The occupation of π₈ in carbazole from density matrices under an energy cap

Carbazole, C₁₂H₉N, has the SMILES c1ccc2c(c1)[nH]c1ccccc12, whose order numbers its heavy atoms. It is held planar, with these (y, z) in Å and their images under y → −y: C1 (−3.43, 0.25), C2 (−3.05, −1.11), C3 (−1.70, −1.47), C4 (−0.72, −0.46), C5 (−1.13, 0.90), C6 (−2.48, 1.27), N7 (0, 1.70). Hydrogens lie on the outer bisectors, with C–H = 1.09 Å and N–H = 1.01 Å. Ĥ is the Coulomb Hamiltonian of 8 of its 14 valence π electrons (80 electrons in all are frozen) in 8 orbitals: π₄² π₅² π₆² π₇² of Hartree–Fock (RHF) in 6-31G, and the lowest 4 of the 6 virtual π combinations closest to the STO-3G space. Its rounded integrals define a finite-basis problem, not the continuum one. Energies are in mEh, with totals counted from E(RHF) = −513.945 Eh. The Fock levels are π₄ −380 (17% each on C13 and C4), π₅ −340 (14% each on C12 and C3), π₆ −281, π₇ −281, π₈ 181 (16% each on C1 and C10), π₉ 225 (15% each on C5 and C8), π₁₀ 267 (16% each on C5 and C8) and π₁₁ 287 (18% each on C1 and C10). Percentages are uncertified weights of orbitals on atoms and, below, of vectors in excitations i → a of the RHF determinant (only the largest are listed).

ψ is the lowest of 900 ¹A₁ states (in C₂v), and A is the occupation of π₈, the number of electrons in that orbital. Operators are projected on these states. Enclose ⟨A⟩ in ψ by semidefinite programs over the 580 elements of the one- and two-electron density matrices, given the electron number N, the spin S and an upper bound U on the energy. Bounds are rounded outwards. Widths are taken from the printed bounds; other table entries, intermediate steps and diagnostics use unrounded values.

The one-electron matrix of A has the rounded eigenvalues 0 (×7), 1. Filling the unrounded ones from either end with 4 pairs gives A₋ = 0 ≤ A ≤ A₊ = 2. Every state has ⟨O†O⟩ ≥ 0 for O ~ aa (D), a†a† (Q) and a†a (G), and ⟨O†O + OO†⟩ ≥ 0 for aaa (T1) and a†aa (T2). For O ~ a†a that keep its spin and spatial symmetry, the eigenstate ψ also obeys 12 Brillouin equations ⟨[Ĥ, O]⟩ = 0 (B) and, being the lowest, stability, ⟨[O†, [Ĥ, O]]⟩ ≥ 0 (St). So ⟨A⟩ lies between the extremes of A over all density matrices that pass these tests and have ⟨Ĥ⟩ ≤ U; no gap is needed. With U = −64.56, from full CI, verified dual solutions give these intervals, whose widths are in units of 0.0571, the distance from RHF's 0 to the uncertified true 0.0571:
conditions | largest block | seconds | energy ≥ | ⟨A⟩ | width
D and occupations ≤ 2 | 20 | 0.69 | −1717 | [A₋, A₊] | 35
DQ | 20 | 1.1 | −738 | [A₋, 1.89] | 33
DQG | 32 | 2.1 | −72.1 | [0.01, 0.16] | 2.6
DQG + B | 32 | 2.5 | −72.1 | [0.01, 0.16] | 2.6
DQG + T1 + T2 | 256 | 110 | −64.81 | [0.047, 0.070] | 0.40
DQG + T1 + T2 + B | 256 | 110 | −64.81 | [0.047, 0.070] | 0.40

B removes under 3% of the DQG width. It cannot raise the energy bound, since the relaxed set is closed under orbital rotations. T1 and T2 take the distance from that bound to U from 7.54 to 0.25, for which a square-root law predicts a width of 0.15×√(0.25/7.54) ≈ 0.027; it is 0.023. Keeping occupations between 0 and 2, DQG + B gives [0.00, 0.23] without D, [0.01, 0.19] without Q and [A₋, 1.87] without G.

On states of this N and S, with the squares O†O sorted by O's spin, the DQG certificates read, with rounded multipliers, A − 0.01 ⪰ 0.00201(U − Ĥ) + squares, whose mean in ψ includes 38% from singlet G, 31% from triplet G and 11% from singlet D; and 0.16 − A ⪰ 0.00740(U − Ĥ) + squares, whose mean in ψ includes 45% from singlet G, 24% from triplet G and 13% from singlet Q. DQG's extreme one-electron density matrices (uncertified) differ most in:
element | of A | at the minimum | in ψ | at the maximum
π₈ | 1 | 0.018 | 0.057 | 0.152
π₇ | 0 | 1.970 | 1.946 | 1.878
π₄ | 0 | 1.977 | 1.964 | 1.940
π₆ | 0 | 1.961 | 1.955 | 1.928
The minimum has |⟨[Ĥ, O]⟩| = 5.2 for the rotation of π₄ into π₈, and a violated doublet T2 condition, led by a†(π₉) a(π₁₀) a(π₅). The maximum has |⟨[Ĥ, O]⟩| = 2.4 for the rotation of π₆ into π₈, and a violated doublet T2 condition, led by a†(π₉) a(π₈) a(π₉).

Looser caps give these intervals, beside the extremes over genuine states under the same cap:
cap U | all ¹A₁ states (uncertified) | DQG | DQG + B | DQG + B + St
none | – | [A₋, A₊] | [A₋, A₊] | [A₋, A₊]
0 (RHF) | [0.00, 0.42] | [A₋, 0.49] | [A₋, 0.49] | [A₋, 0.49]
−60.6 (CISD) | [0.022, 0.111] | [0.01, 0.18] | [0.01, 0.18] | [0.01, 0.18]
−64.56 (full CI) | [0.0550, 0.0592] | [0.01, 0.16] | [0.01, 0.16] | [0.01, 0.16]